He⁺ in a spherical cavity with a screening cloud and a Robin wall: local-energy bounds

In atomic units, H = −½∇² − 2/r + 3 − r² acts in the 3D continuum region r < 1, with ∂ψ/∂r = −ψ at r = 1. The terms after the first two are the potential of a uniform cloud of charge −2 that fills the ball. Bound E, the lowest level with ℓ = 0, from both sides. Levels are counted within that sector.

Bounds are rounded outwards (lower ones down, upper ones up). Gaps come from the printed numbers.

Put r = x and write the radial function as f(x). On 0 < x < 1,
  Hf = [−x f″ − 2f′ − (4 − 6x + 2x³)f]/(2x).
The boundary condition is f′(1) = −f(1). If f > 0 inside, E lies between the extremes of the local energy e = Hf/f (Barta). For e to stay finite, f needs f′(0) = −2f(0) (the cusp).

For f = a₀ + a₁x + a₂x² that means 2a₀ + a₁ = 0 and a₀ + 2a₁ + 3a₂ = 0, so f = 1 − 2x + x². It has a multiple zero at an end, and gives no two-sided bound.

Degree 5 allows:
  f = 14 − 28x + 32x² − 23x³ + 10x⁴ − 2x⁵,
  f′ = −28 + 64x − 69x² + 40x³ − 10x⁴,
  f″ = 64 − 138x + 120x² − 40x³,
  2x·Hf = 4x − 20x² + 56x³ − 62x⁴ + 4x⁵ + 34x⁶ − 20x⁷ + 4x⁸,
  e = (2 − 10x + 28x² − 31x³ + 2x⁴ + 17x⁵ − 10x⁶ + 2x⁷)/(14 − 28x + 32x² − 23x³ + 10x⁴ − 2x⁵).
Expand both polynomials in x^j(1 − x)^(7 − j):
j | numerator | denominator | ratio
0 | 2 | 14 | 0.143
1 | 4 | 70 | 0.057
2 | 10 | 158 | 0.063
3 | 29 | 207 | 0.140
4 | 28 | 168 | 0.167
5 | 9 | 84 | 0.107
6 | 0 | 24 | 0.000
7 | 0 | 3 | 0.000
The denominators are positive, so f has no other zero and e is a weighted mean of the ratios. Rows 6 and 4 prove 0.000 ≤ E ≤ 0.167.

Degree 7 does better:
  f = 1039 − 2078x + 2397x² − 1812x³ + 965x⁴ − 360x⁵ + 83x⁶ − 9x⁷,
  f′ = −2078 + 4794x − 5436x² + 3860x³ − 1800x⁴ + 498x⁵ − 63x⁶,
  f″ = 4794 − 10872x + 11580x² − 7200x³ + 2490x⁴ − 378x⁵,
  2x·Hf = 164x − 312x² + 252x³ + 224x⁴ − 1050x⁵ + 1636x⁶ − 1396x⁷ + 666x⁸ − 166x⁹ + 18x¹⁰,
  e = (82 − 156x + 126x² + 112x³ − 525x⁴ + 818x⁵ − 698x⁶ + 333x⁷ − 83x⁸ + 9x⁹)/(1039 − 2078x + 2397x² − 1812x³ + 965x⁴ − 360x⁵ + 83x⁶ − 9x⁷).
Expand both polynomials in x^j(1 − x)^(9 − j):
j | numerator | denominator | ratio
0 | 82 | 1039 | 0.07892
1 | 582 | 7273 | 0.08002
2 | 1830 | 23177 | 0.07896
3 | 3514 | 44059 | 0.07976
4 | 4389 | 54976 | 0.07983
5 | 3695 | 46634 | 0.07923
6 | 2126 | 26856 | 0.07916
7 | 807 | 10107 | 0.07985
8 | 180 | 2250 | 0.08000
9 | 18 | 225 | 0.08000
Rows 0 and 1, rounded outwards, prove 0.07892 ≤ E ≤ 0.08003.

The next level in the sector is Δ ≈ 7.75 higher. Polynomials fitted to flatten e about a numerical solution's energy, checked exactly, give:
degree | lower | upper | gap/Δ | seconds
4 | −0.09 | 0.27 | 0.046 | 0.007
6 | 0.0784 | 0.0807 | 3.0e-4 | 0.01
8 | 0.079602 | 0.079653 | 6.6e-6 | 0.01
10 | 0.07962735 | 0.07962793 | 7.5e-8 | 0.02

At E ≈ 0.07963 the eigenfunction's series begins 1 − 2x + 2.31x² − 1.74x³ + 0.922x⁴ − 0.329x⁵, and f/1039 begins 1 − 2x + 2.31x² − 1.74x³ + 0.929x⁴ − 0.346x⁵. The printed f of degree 7 has ⟨r⟩ ≈ 0.6176, against 0.6176 for the eigenfunction (both uncertified). Its bounds are 1.4e-4 Δ apart, while its mean energy agrees with E to 1e-8 Δ.

The sector's lowest level of H + gr² is concave in g, with slope ⟨r²⟩. Local-energy bounds put it above 0.12328 at g = 0.1, above 0.03577 at g = −0.1 and below 0.07963 at g = 0. The two chords give 0.4365 ≤ ⟨r²⟩ ≤ 0.4386.